Driven two-photon Jaynes–Cummings model with a Stark term: bounds on ⟨a†a⟩

A doublet (σz = ±1, σ₊ = σ₋† = |↑⟩⟨↓|) couples to an untruncated oscillator a. In units of a's quantum,
H = a†a + 0.25σz + 0.5σz a†a + 0.4(a²σ₊ + a†²σ₋) + 1.5(σ₊ + σ₋).
Enclose ⟨a†a⟩ in the lowest of the states that H connects to |0,↓⟩ (no quanta).

Bounds are rounded outwards (lower ones down, upper ones up), and pivots are rounded down. Widths come from the printed numbers.

a²σ₊ annihilates |0,↓⟩, and σ₊ and a†²σ₋ alternately generate |0,↓⟩, |0,↑⟩, |2,↓⟩, |2,↑⟩, |4,↓⟩, …. In this chain d(n) = ⟨n|H|n⟩ and β(n) = ⟨n−1|H|n⟩², counting sites from 0.
|2j,↓⟩: d(2j) = 2j − 0.25 − 0.5(2j) = j − 0.25, β(2j) = 0.16(2j)(2j−1).
|2j,↑⟩: d(2j+1) = 2j + 0.25 + 0.5(2j) = 3j + 0.25, β(2j+1) = 2.25.
Thus d = −0.25, 0.25, 0.75, 3.25, 1.75, 6.25, 2.75, 9.25, … and β = 0, 2.25, 0.32, 2.25, 1.92, 2.25, 4.8, 2.25, ….

The lowest state is a trial state for H + εa†a, whose lowest level therefore obeys E(ε) ≤ E(0) + ε⟨a†a⟩. So E(0) is needed from above, and E(±ε) from below. The state ψ = (100, −90, 28, −10, 5, −1) has Σψ² = 19010 and Σdψ² = −2500 + 2025 + 588 + 325 + 43.75 + 6.25 = 488, and the links subtract 2(9000√2.25 + 2520√0.32 + 280√2.25 + 50√1.92 + 5√2.25) ≥ 30844.6, so ⟨H⟩ ≤ (488 − 30844.6)/19010 ≤ −1.5968. Its own value of a†a, (1568 + 200 + 100 + 4)/19010 ≈ 0.0985, is no bound.

For ε = 0.05, d(2j) = 1.1j − 0.25 and d(2j+1) = 3.1j + 0.25. For any weight q > 0, a link can lower the energy by at most qψ(n)² + (β/q)ψ(n−1)², by a completed square. So H ≥ diag R, with R(n) = d(n) − q(n) − β(n+1)/q(n+1) and q(0) = 0. The weights q(2j) = 0.32(2j) and q(2j+1) = 3 give
R(2j) = 1.1j − 0.25 − 0.32(2j) − 0.75 = 0.46j − 1,
R(2j+1) = 3.1j + 0.25 − 3 − 0.5(2j+1) = 2.1j − 3.25.
Beyond site 5, R(n) ≥ R(6) = 0.38 ≥ x = −1.5926, so there the pivots of H − x, eliminated inwards by p(n) = d(n) − x − β(n+1)/p(n+1), are at least q(n). From q(6) = 1.92, rounding down:
p(5): 8.0426 − 4.8/1.92 → 5.5426
p(4): 3.5426 − 2.25/5.5426 → 3.1366
p(3): 4.9426 − 1.92/3.1366 → 4.3304
p(2): 2.4426 − 2.25/4.3304 → 1.923
p(1): 1.8426 − 0.32/1.923 → 1.6761
p(0): 1.3426 − 2.25/1.6761 → 0.0001
All are positive, so E(0.05) ≥ −1.5926.

For ε = −0.05, d(2j) = 0.9j − 0.25 and d(2j+1) = 2.9j + 0.25. The same q gives R(2j) = 0.26j − 1 and R(2j+1) = 1.9j − 3.25. Beyond site 5, R(n) ≥ R(6) = −0.22 ≥ x = −1.6025, and from q(6) = 1.92:
p(5): 7.6525 − 4.8/1.92 → 5.1525
p(4): 3.1525 − 2.25/5.1525 → 2.7158
p(3): 4.7525 − 1.92/2.7158 → 4.0455
p(2): 2.2525 − 2.25/4.0455 → 1.6963
p(1): 1.8525 − 0.32/1.6963 → 1.6638
p(0): 1.3525 − 2.25/1.6638 → 0.0001
So E(−0.05) ≥ −1.6025.

Hence ⟨a†a⟩ ≥ (−1.5926 + 1.5968)/0.05 = 0.084 and ⟨a†a⟩ ≤ (−1.5968 + 1.6025)/0.05 = 0.114. With more digits in the energies, and ⟨a†a⟩ ≈ 0.0981 as the scale:
last site kept | ε | lower | upper | width/⟨a†a⟩
2 | ±0.1 | −0.19 | 0.40 | 6.0
2 | ±0.01 | −2.65 | 2.86 | 56
2 | ±0.001 | −27.4 | 27.6 | 561
5 | ±0.1 | 0.085 | 0.117 | 0.33
5 | ±0.01 | 0.082 | 0.116 | 0.35
5 | ±0.001 | −0.06 | 0.26 | 3.3
10 | ±0.1 | 0.086 | 0.115 | 0.30
10 | ±0.01 | 0.0967 | 0.0996 | 0.030
10 | ±0.001 | 0.09797 | 0.09826 | 0.0030

The curvature −E″(0) ≈ 0.27 adds about 0.27|ε| to the width at small ε, while errors in the energies are divided by |ε|. From the row with last site 10 and ε = ±0.001, 0.09797 ≤ ⟨a†a⟩ ≤ 0.09826.